Frustrating spins 1 on a polyhedron of 8 triangles and 2 quadrilaterals

All 8 sites have spin s = 1. H = Σ J Sᵢ·Sⱼ over 16 bonds:
J = 1 on 1–3, 2–3, 3–4, 3–5, 4–6, 5–6, 6–7, 6–8
J = x on 1–2, 1–4, 2–5, 3–6, 4–5, 4–7, 5–8, 7–8
As x rises from 0, bound the first point x* at which the ground state's total spin changes.

Bounds are rounded outwards (lower ones down, upper ones up), and the intercepts and slopes of the states' lines are rounded up. Percentages come from the printed bounds.

Write H = A + xB. For x ≤ 0, Lieb–Mattis applies to the sublattices {1,2,4,5,7,8} and {3,6}, of spins 6×1 = 6 and 2×1 = 2, so S = 4. Let E be the lowest energy with S = 4, and F that of the other 8 sectors. Certified diagonalization (0.1 s) gives, at x = 0:
S | multiplets | energy ≥ | slope ⟨B⟩ ≤
0 | 91 | −7.331 | 2.650
1 | 232 | −8.108 | 3.978
2 | 280 | −8.763 | 5.208
3 | 238 | −9.354 | 6.435
4 | 154 | −9.899 | 7.669
5 | 76 | −6.452 | 7.736
6 | 28 | −2.377 | 7.726
7 | 7 | 2.438 | 7.834
The one sector left out has energy ≥ 7.999.

Split B into solvable pieces, with S(…) summing spins:
  0.5 S₄·S(1,5,7) ≥ −0.5×1×(3 + 1) = −2; likewise S₅·S(2,4,8)
  0.5 S₁·S(2,4) ≥ −0.5×1×(2 + 1) = −1.5; likewise S₂·S(1,5), S₇·S(4,8) and S₈·S(5,7)
  S₃·S₆ ≥ −1×(1 + 1) = −2
Pairs in several pieces get their full J: 2×0.5 = 1 on 1–2, 1–4, 4–5 (and pairs equivalent by symmetry). So B ≥ −2×2 − 4×1.5 − 2 = −12. By Weyl, F ≥ −9.354 − 12x while E's state at x = 0 gives E ≤ −9.898 + 7.669x, so x* ≥ 0.544/19.669 ≥ 0.0276.

E and F are concave, so they lie above their chords and below their states' lines ⟨A⟩ + x⟨B⟩. The spin holds while one of E's lines is under F's chords, and has changed once one of F's lines is under E's chords. A coarse scan first finds the spin changed at x = 0.5, so start there.
x = 0.5: E ≥ −6.131 with line −9.807 + 7.355x, and F ≥ −8.032 (S = 0) with line −4.721 − 6.618x.
  −9.898 + 7.669x minus F's chord is −0.544 at 0 and 1.9685 at 0.5, so x* ≥ 0.5×0.544/2.5125 ≥ 0.10.
  −4.721 − 6.618x minus E's chord is 5.178 at 0 and −1.899 at 0.5, so x* ≤ 0.5×5.178/7.077 ≤ 0.37.
x = 0.2: E ≥ −8.374 with line −9.889 + 7.578x, and F ≥ −8.082 (S = 3) with line −9.336 + 6.279x.
  [0, 0.2] is safe: at worst, at 0.2, −8.373 < −8.082.
  −9.889 + 7.578x minus F's chord is −0.2914 at 0.2 and 1.932 at 0.5, so x* ≥ 0.2 + 0.3×0.2914/2.2234 ≥ 0.23.
x = 0.3: E ≥ −7.619 with line −9.874 + 7.518x, and F ≥ −7.696 (S = 3) with line −8.666 + 3.237x.
  −9.874 + 7.518x minus F's chord is −0.2884 at 0.2 and 0.0774 at 0.3, so x* ≥ 0.2 + 0.1×0.2884/0.3658 ≥ 0.2788.
  −8.666 + 3.237x minus E's chord is 0.3554 at 0.2 and −0.0759 at 0.3, so x* ≤ 0.2 + 0.1×0.3554/0.4313 ≤ 0.2825.
x = 0.28: E ≥ −7.7694 with line −9.8777 + 7.5302x, and F ≥ −7.7616 (S = 3) with line −8.6901 + 3.3168x.
  [0.2, 0.28] is safe: at worst, at 0.28, −7.769 < −7.762.
  −9.8777 + 7.5302x minus F's chord is −0.007644 at 0.28 and 0.07736 at 0.3, so x* ≥ 0.28 + 0.02×0.007644/0.085004 ≥ 0.2817.
  −8.6901 + 3.3168x minus E's chord is 0.008004 at 0.28 and −0.07606 at 0.3, so x* ≤ 0.28 + 0.02×0.008004/0.084064 ≤ 0.2820.

So 0.2817 ≤ x* ≤ 0.2820. The width is 0.11% of the lower end, and Weyl's bound reached 9.8% of that end. To first order in x, S = 3 would cross at (−9.354 + 9.899)/(7.669 − 6.435) ≈ 0.442. Classical spins start to cant near 0.276. Further diagonalization finds a ground state with S = 3 at x = 0.283; S = 0 at x = 0.5, 1, 1.5, 2, 3, 5 and 10.